Bounds on the spread of a π₃ hole in phthalonitrile

Phthalonitrile, C₈H₄N₂, has the SMILES N#Cc1ccccc1C#N, whose order numbers its heavy atoms. It is held planar, with these (y, z) in Å and their images under y → −y: N1 (2.07, 2.89), C2 (1.45, 1.91), C3 (0.71, 0.68), C4 (1.40, −0.54), C5 (0.70, −1.74). Hydrogens lie on the outer bisectors, with C–H = 1.09 Å. Ĥ is the Coulomb Hamiltonian of 8 of its 10 valence π electrons (58 electrons in all are frozen) in 8 orbitals: π₂² π₃² π₄² π₅² of Hartree–Fock (RHF) in 6-31G, and the lowest 4 of the 5 virtual π combinations closest to the STO-3G space. Its rounded integrals define a finite-basis problem, not the continuum one. Energies are in eV, with totals counted from E(RHF) = −413.990 Eh. The Fock levels are π₂ −13.99 (23% each on C2 and C9), π₃ −13.47 (16% each on C5 and C6), π₄ −10.44 (30% each on C4 and C7), π₅ −10.20 (20% each on C3 and C8), π₆ 3.00 (21% each on C3 and C8), π₇ 4.41 (31% each on C4 and C7), π₈ 8.47 (22% each on C5 and C6) and π₉ 8.97 (24% each on C2 and C9). Percentages are uncertified weights of orbitals on atoms and, below, of vectors in excitations i → a of the RHF determinant (only the largest are listed).

ψ is the lowest of 900 ¹A₁ states (in C₂v). An electron is suddenly removed from π₃. Bound the probability F(t) that the ion is left less than t above ψ, from k Lanczos steps on the normalized hole state. Their diagonal and off-diagonal elements a_k and b_k are fixed by its first 2k energy moments (ψ comes from an untimed, verified diagonalization). Bounds are rounded outwards. Widths are taken from the printed bounds; other table entries, intermediate steps and diagnostics use unrounded values.

The π₃ spin orbital has occupation 0.9804, and its hole spreads over 1176 ²B₁ states with mean a₁ = 13.879, against Koopmans' 13.47. The variance, b₁² = 2.482², is 26% π₄ π₅ → π₆, 14% π₅² → π₇ and 13% π₂ π₅ → π₆. By Cantelli, F(10) ≤ 2.482²/(2.482² + 3.879²) ≈ 0.291 and F(22) ≥ 8.121²/(2.482² + 8.121²) ≈ 0.914.

With a₂ = 21.869 and b₂ = 5.358, the orthonormal polynomials at t = 16 are p₁ = 2.121/2.482 = 0.8546 and p₂ = (−5.869×0.8546 − 2.482)/5.358 = −1.3993. So a line at 16 can hold at most 1/(1 + 0.8546² + 1.3993²) ≈ 0.272. It does so when the Lanczos matrix is extended to 3×3 with the diagonal element 16 − 5.358×0.8546/(−1.3993) ≈ 19.3, which gives the rounded weights 0.7044 at 12.6, 0.2711 at 16 and 0.0245 at 26.4. By the Chebyshev–Markov–Stieltjes inequalities, its weight below t, without and with that line, encloses the true one: F(16) is in [0.704, 0.976]. No gap is needed.

The chain goes on with (a, b) = (31.3, 9.1), (40.2, 13.8), …, and 32 steps take 28 ms. The table bounds F(t), and its last row the most that any cell of a fine partition of the energy axis can hold:
t | k = 1 | k = 2 | k = 4 | k = 8 | k = 16 | k = 32
10 | [0, 0.291] | [0, 0.081] | [0, 0.006] | [0, 0.001] | [0, 0.001] | [0, 0.001]
12 | [0, 0.636] | [0, 0.411] | [0, 0.092] | [0, 0.003] | [0, 0.001] | [0, 0.001]
13 | [0, 0.889] | [0, 0.878] | [0, 0.877] | [0.053, 0.867] | [0.829, 0.865] | [0.864, 0.865]
14 | [0.002, 1] | [0.186, 0.963] | [0.679, 0.901] | [0.857, 0.868] | [0.864, 0.865] | [0.864, 0.865]
15 | [0.169, 1] | [0.533, 0.970] | [0.805, 0.909] | [0.862, 0.870] | [0.864, 0.865] | [0.864, 0.865]
16 | [0.421, 1] | [0.704, 0.976] | [0.838, 0.920] | [0.863, 0.875] | [0.864, 0.867] | [0.864, 0.865]
18 | [0.733, 1] | [0.833, 0.987] | [0.861, 0.962] | [0.864, 0.947] | [0.869, 0.928] | [0.872, 0.909]
22 | [0.914, 1] | [0.915, 1] | [0.945, 0.998] | [0.960, 0.995] | [0.968, 0.990] | [0.975, 0.987]
any one line | ≤ 1 | ≤ 0.95 | ≤ 0.89 | ≤ 0.87 | ≤ 0.87 | ≤ 0.87

Diagonalization (uncertified) finds the main lines 0.86 at 12.98 (80% π₃ hole), 0.039 at 18.01 (34% π₄ π₅ → π₆), 0.033 at 18.65 (35% π₄² → π₇) and 0.014 at 18.97 (29% π₂ π₅ → π₆). The widest interval left, at t = 18, is 0.01 eV from the line at 18.01. By k = 32, at least 13% of the π₃ hole is provably outside its strongest line.

For each hole, the same bounds on F at a window's two ends bound the weight in it:
hole | occupation | a₁ | b₁ | k | heaviest Ritz line | window | weight in it
π₂ | 0.980 | 14.49 | 2.27 | 32 | 0.876 at 13.75 | 12 to 16 | [0.875, 0.876]
π₃ | 0.980 | 13.88 | 2.48 | 32 | 0.864 at 12.98 | 11 to 15 | [0.864, 0.865]
π₄ | 0.968 | 10.98 | 2.57 | 32 | 0.958 at 10.47 | 8 to 12 | [0.957, 0.959]
π₅ | 0.965 | 10.79 | 2.54 | 32 | 0.960 at 10.30 | 8 to 12 | [0.960, 0.961]